Ground-state bootstrap of a Kerr oscillator with two- and three-photon driving

A bosonic mode a has, with no cut-off on the number of quanta,
  H = a†²a² − 3a†a − (a†² + a²) − 0.5(a†³ + a³) + 0.25(a†²a + a†a²).
Bound its lowest eigenvalue E₀ on both sides.

Bounds, including derived ones, are rounded outwards (lower ones down, upper ones up). Widths and growth factors come from the printed numbers, and keep two significant digits.

Means are taken in a ground state, averaged over complex conjugation, so they are real. The equation of motion is
  [a, H] = 2a†a² − 1.5a†² + 0.5a†a + 0.25a² − 2a† − 3a
For y(m, n) = ⟨a†ᵐaⁿ⟩, stationarity is the recursion
  2(m − n) y(m + 1, n + 1) + 1.5n y(m + 2, n − 1) + 0.25(m − 2n) y(m + 1, n) + 0.25(2m − n) y(m, n + 1) − 1.5m y(m − 1, n + 2) + 2n y(m + 1, n − 1) + (m − n)(m + n − 4) y(m, n) − 2m y(m − 1, n + 1) + 1.5n(n − 1) y(m + 1, n − 2) − 0.25n(n − 1) y(m, n − 1) + 0.25m(m − 1) y(m − 1, n) − 1.5m(m − 1) y(m − 2, n + 1) + n(n − 1) y(m, n − 2) − m(m − 1) y(m − 2, n) + 0.5n(n − 2)(n − 1) y(m, n − 3) − 0.5m(m − 2)(m − 1) y(m − 3, n) = 0
Some of its first cases, as ⟨[O, H]⟩ = 0, are
  O = a: 2⟨a†a²⟩ − 1.25⟨a²⟩ + 0.5⟨a†a⟩ − 5⟨a⟩ = 0
  O = a²: 4⟨a†a³⟩ + 0.5⟨a³⟩ − 2⟨a†a²⟩ − 4⟨a²⟩ − 4⟨a†a⟩ − 2.5⟨a⟩ − 2 = 0
  O = a†a²: 2⟨a†²a³⟩ + 1.5⟨a⁴⟩ − 3⟨a†a³⟩ + 0.75⟨a†²a²⟩ + 2⟨a³⟩ − 5⟨a†a²⟩ − 3⟨a²⟩ + 0.5⟨a†a⟩ − 2⟨a⟩ = 0
  O = a³: 6⟨a†a⁴⟩ + 0.75⟨a⁴⟩ + 1.5⟨a†a³⟩ − 4.5⟨a†²a²⟩ − 3⟨a³⟩ − 6⟨a†a²⟩ + 1.5⟨a²⟩ − 9⟨a†a⟩ − 6⟨a⟩ − 3 = 0
No operator lowers the ground energy, so ⟨O†[H, O]⟩ ≥ 0:
  O = a: −2⟨a†²a²⟩ + 1.5⟨a³⟩ − 0.75⟨a†a²⟩ + 2⟨a²⟩ + 3⟨a†a⟩ ≥ 0
  O = a†: 2⟨a†²a²⟩ − 1.5⟨a³⟩ + 0.75⟨a†a²⟩ − 2⟨a²⟩ + ⟨a†a⟩ + ⟨a⟩ − 3 ≥ 0
  O = a†a: 4.5⟨a³⟩ − 0.25⟨a†a²⟩ + 4⟨a²⟩ ≥ 0
  O = a²: −4⟨a†³a³⟩ + 3⟨a†a⁴⟩ − 1.5⟨a†²a³⟩ + 4⟨a†a³⟩ + 4⟨a†²a²⟩ + 3⟨a³⟩ − 0.5⟨a†a²⟩ + 2⟨a²⟩ ≥ 0
  O = a†²: 4⟨a†³a³⟩ − 3⟨a†a⁴⟩ + 1.5⟨a†²a³⟩ − 4⟨a†a³⟩ + 20⟨a†²a²⟩ − 9⟨a³⟩ + 7.5⟨a†a²⟩ − 10⟨a²⟩ + 8⟨a†a⟩ + 6⟨a⟩ − 8 ≥ 0

For a short certificate, H equals −10.7 + v†Gv, where the positive pivots of G's Gaussian elimination show that it is a sum of squares:
  v = (a², a†a, a, a†, 1), G = [0.437, 0, 0.152, −0.5, −0.729; 0, 0.563, 0.282, −0.184, −2.21; 0.152, 0.282, 0.216, −0.271, −1.37; −0.5, −0.184, −0.271, 0.641, 1.554; −0.729, −2.21, −1.37, 1.554, 10.059], pivots ≈ 0.44, 0.56, 0.022, 0.0077, 0.16
So E₀ ≥ −10.7.

By themselves, squares O†O with O above degree 2 add nothing, since their leading terms can't cancel. They count in the rows that impose both ⟨O†O⟩ ≥ 0 and ⟨O†[H, O]⟩ ≥ 0. The table has the least and greatest ⟨H⟩ that the constraints allow, for all O up to a degree, from exactly checked semidefinite duals. The width between them is relative to 0.0677, the best upper bound's gain over the best coherent state, whose energy is about −8.6231.

constraints | free moments | lower | upper | width | seconds
squares only | 8 | −9.3983 | none | — | 0.01
both, degree 2 | 8 | −9.3983 | −2.3485 | 100 | 0.02
both, degree 3 | 11 | −8.7180 | −4.4821 | 63 | 0.05
both, degree 4 | 14 | −8.69096 | −6.9975 | 25 | 0.09
both, degree 5 | 17 | −8.6908241604 | −8.6196 | 1.1 | 0.2
both, degree 6 | 20 | −8.6908241541 | −8.690824143 | 1.6×10⁻⁷ | 0.7

A trial state with 70 oscillator states gives E₀ ≤ −8.6908241540. With constraints left out at degree 5, each bound's distance from the opposite end of the best interval, [−8.6908241541, −8.6908241540], grows by the factor in brackets:

restriction | lower | upper
O above degree 2 only annihilates | −8.7049 (×2.2×10⁶) | −5.3345 (×47)
O above degree 2 has at most one creation operator | −8.69096 (×21000) | −6.9587 (×24)
⟨O†[H, O]⟩ ≥ 0 only to degree 4, stationarity kept | −8.690824168 (×2.2) | −7.8898 (×11)
⟨O†O⟩ only to degree 4 | −8.690824189 (×5.5) | −8.3848 (×4.3)

With ⟨H⟩ at most the trial state's energy, the constraints bound other means, beside uncertified values.

mean of | certified at degree 5 | an optimum with squares only
a†a | [3.17801, 3.17802] | 3.52
a†²a² | [9.90455, 9.90456] | 9.51
a† + a | [3.55239, 3.55240] | 0.24
a†² + a² | [6.26043, 6.26044] | 2.94

The best coherent state, rounded to a = 1.8, gives E₀ ≤ −8.6184. The ratio ⟨a†²a²⟩/⟨a†a⟩² is in [0.9806, 0.9807], so the number distribution is narrower than Poisson's. The variance of a + a† is in [0.9969, 0.9971], below the vacuum's 1.